Local energies for two electrons on a graph of five sites and seven bonds

The bonds ⟨ij⟩ are 1–2, 1–3, 1–4, 2–3, 2–4, 3–4, 4–5. An up and a down electron hop with amplitude −t, and have energy U on the same site and V on bonded sites. Enclose the lowest eigenvalue E₀ for
  (a) t = 1; U = 3; V = 1
  (b) t = 1; U = 4; V = 1
  (c) t = 2 on 4–5 and 1 elsewhere; U = −2; V = −2

Bounds are rounded outwards (lower ones down, upper ones up). Percentages come from the rounded numbers as printed.

(a) Let ψ depend on the particles' sites, in the order named. No off-diagonal element is positive, so by Perron–Frobenius some ground state is nonnegative and has every symmetry. Up to the site permutations (1 2 3) and (1 2), and exchanging the electrons, the amplitudes (with their weights) are ψ₁ on [1,1] (3), ψ₂ on [1,2] (6), ψ₃ on [1,4] (6), ψ₄ on [1,5] (6), ψ₅ on [4,4] (1), ψ₆ on [4,5] (2), ψ₇ on [5,5] (1). The weight w counts the configurations that share an amplitude. H is symmetric for the squared norm Σ wψ², and ⟨H⟩ = Σ wψ(Hψ)/Σ wψ². On the amplitudes, H acts as
  (Hψ)₁ = 3ψ₁ − 4ψ₂ − 2ψ₃
  (Hψ)₂ = −2ψ₁ − ψ₂ − 2ψ₃
  (Hψ)₃ = −ψ₁ − 2ψ₂ − ψ₃ − ψ₄ − ψ₅
  (Hψ)₄ = −ψ₃ − 2ψ₄ − ψ₆
  (Hψ)₅ = −6ψ₃ + 3ψ₅ − 2ψ₆
  (Hψ)₆ = −3ψ₄ − ψ₅ + ψ₆ − ψ₇
  (Hψ)₇ = −2ψ₆ + 3ψ₇
The row sums are −3, −5, −6, −4, −5, −4, 1, so E₀ ≥ −6 (Gershgorin).

For any positive ψ, the lowest level is a weighted average of the entry-by-entry ratios Hψ/ψ, as the overlap of ψ with that nonnegative ground state shows. So the least ratio is a lower bound (Barta), while ⟨H⟩ is an upper bound. ψ = (4, 5, 6, 3, 6, 3, 1) gives Hψ = (−20, −25, −29, −15, −24, −13, −3), with ratios of about −5, −5, −4.83, −5, −4, −4.33, −3. The least gives E₀ ≥ −5, and ⟨H⟩ = (−240 − 750 − 1044 − 270 − 144 − 78 − 3)/(48 + 150 + 216 + 54 + 36 + 18 + 1) = −2529/523 ≤ −4.8355.

ψ = (12, 15, 17, 9, 15, 8, 3) gives Hψ = (−58, −73, −83, −43, −73, −37, −7), with ratios of about −4.83, −4.87, −4.88, −4.78, −4.87, −4.625, −2.33. The least gives E₀ ≥ −83/17 ≥ −4.8824, and ⟨H⟩ = (−2088 − 6570 − 8466 − 2322 − 1095 − 592 − 21)/(432 + 1350 + 1734 + 486 + 225 + 128 + 9) ≤ −4.8473.

ψ = (56, 70, 79, 40, 69, 34, 9) gives Hψ = (−270, −340, −384, −193, −335, −164, −41), with ratios of about −4.82, −4.86, −4.86, −4.825, −4.86, −4.82, −4.56. The least gives E₀ ≥ −384/79 ≥ −4.8608, and ⟨H⟩ = (−45360 − 142800 − 182016 − 46320 − 23115 − 11152 − 369)/(9408 + 29400 + 37446 + 9600 + 4761 + 2312 + 81) ≤ −4.8504.

Hence −4.8608 ≤ E₀ ≤ −4.8504, a gap of 0.21% of the trial energy's depth below the best unsymmetrized configuration (at 0). Numerically (uncertified) E₀ ≈ −4.8505, so the lower bound has over 99% of the slack.

(b) Now
  (Hψ)₁ = 4ψ₁ − 4ψ₂ − 2ψ₃
  (Hψ)₂ = −2ψ₁ − ψ₂ − 2ψ₃
  (Hψ)₃ = −ψ₁ − 2ψ₂ − ψ₃ − ψ₄ − ψ₅
  (Hψ)₄ = −ψ₃ − 2ψ₄ − ψ₆
  (Hψ)₅ = −6ψ₃ + 4ψ₅ − 2ψ₆
  (Hψ)₆ = −3ψ₄ − ψ₅ + ψ₆ − ψ₇
  (Hψ)₇ = −2ψ₆ + 4ψ₇
The row sums are −2, −5, −6, −4, −4, −4, 2, so E₀ ≥ −6.

ψ = (3, 4, 5, 3, 4, 3, 1) gives Hψ = (−14, −20, −23, −14, −20, −11, −2), with ratios of about −4.67, −5, −4.6, −4.67, −5, −3.67, −2. The least gives E₀ ≥ −5, and ⟨H⟩ = (−126 − 480 − 690 − 252 − 80 − 66 − 2)/(27 + 96 + 150 + 54 + 16 + 18 + 1) = −848/181 ≤ −4.6850.

ψ = (11, 15, 17, 9, 14, 8, 2) gives Hψ = (−50, −71, −81, −43, −62, −35, −8), with ratios of about −4.55, −4.73, −4.76, −4.78, −4.43, −4.375, −4. The least gives E₀ ≥ −43/9 ≥ −4.7778, and ⟨H⟩ = (−1650 − 6390 − 8262 − 2322 − 868 − 560 − 16)/(363 + 1350 + 1734 + 486 + 196 + 128 + 4) ≤ −4.7096.

ψ = (54, 75, 85, 45, 67, 37, 9) gives Hψ = (−254, −353, −401, −212, −316, −174, −38), with ratios of about −4.70, −4.71, −4.72, −4.71, −4.72, −4.70, −4.22. The least gives E₀ ≥ −401/85 ≥ −4.7177, and ⟨H⟩ = (−41148 − 158850 − 204510 − 57240 − 21172 − 12876 − 342)/(8748 + 33750 + 43350 + 12150 + 4489 + 2738 + 81) ≤ −4.7113.

Hence −4.7177 ≤ E₀ ≤ −4.7113, a gap of 0.14% of the trial energy's depth below the best unsymmetrized configuration (at 0). Numerically E₀ ≈ −4.71142, so the lower bound has 98% of the slack.

(c) Now
  (Hψ)₁ = −2ψ₁ − 4ψ₂ − 2ψ₃
  (Hψ)₂ = −2ψ₁ − 4ψ₂ − 2ψ₃
  (Hψ)₃ = −ψ₁ − 2ψ₂ − 4ψ₃ − 2ψ₄ − ψ₅
  (Hψ)₄ = −2ψ₃ − 2ψ₄ − ψ₆
  (Hψ)₅ = −6ψ₃ − 2ψ₅ − 4ψ₆
  (Hψ)₆ = −3ψ₄ − 2ψ₅ − 2ψ₆ − 2ψ₇
  (Hψ)₇ = −4ψ₆ − 2ψ₇
The row sums are −8, −8, −10, −5, −12, −9, −6, so E₀ ≥ −12.

ψ = (3, 3, 4, 2, 6, 4, 3) gives Hψ = (−26, −26, −35, −16, −52, −32, −22), with ratios of about −8.67, −8.67, −8.75, −8, −8.67, −8, −7.33. The least gives E₀ ≥ −35/4 = −8.75, and ⟨H⟩ = (−234 − 468 − 840 − 192 − 312 − 256 − 66)/(27 + 54 + 96 + 24 + 36 + 32 + 9) = −1184/139 ≤ −8.5179.

ψ = (11, 11, 14, 6, 20, 11, 7) gives Hψ = (−94, −94, −121, −51, −168, −94, −58), with ratios of about −8.55, −8.55, −8.64, −8.5, −8.4, −8.55, −8.29. The least gives E₀ ≥ −121/14 ≥ −8.6429, and ⟨H⟩ = (−3102 − 6204 − 10164 − 1836 − 3360 − 2068 − 406)/(363 + 726 + 1176 + 216 + 400 + 242 + 49) = −6785/793 ≤ −8.5561.

ψ = (35, 35, 45, 19, 62, 34, 21) gives Hψ = (−300, −300, −385, −162, −530, −291, −178), with ratios of about −8.57, −8.57, −8.56, −8.53, −8.55, −8.56, −8.48. The least gives E₀ ≥ −60/7 ≥ −8.5715, and ⟨H⟩ = (−31500 − 63000 − 103950 − 18468 − 32860 − 19788 − 3738)/(3675 + 7350 + 12150 + 2166 + 3844 + 2312 + 441) ≤ −8.5573.

Hence −8.5715 ≤ E₀ ≤ −8.5573, a gap of 0.22% of the trial energy's depth below the best unsymmetrized configuration (at −2). Numerically E₀ ≈ −8.5574, so the lower bound has over 99% of the slack.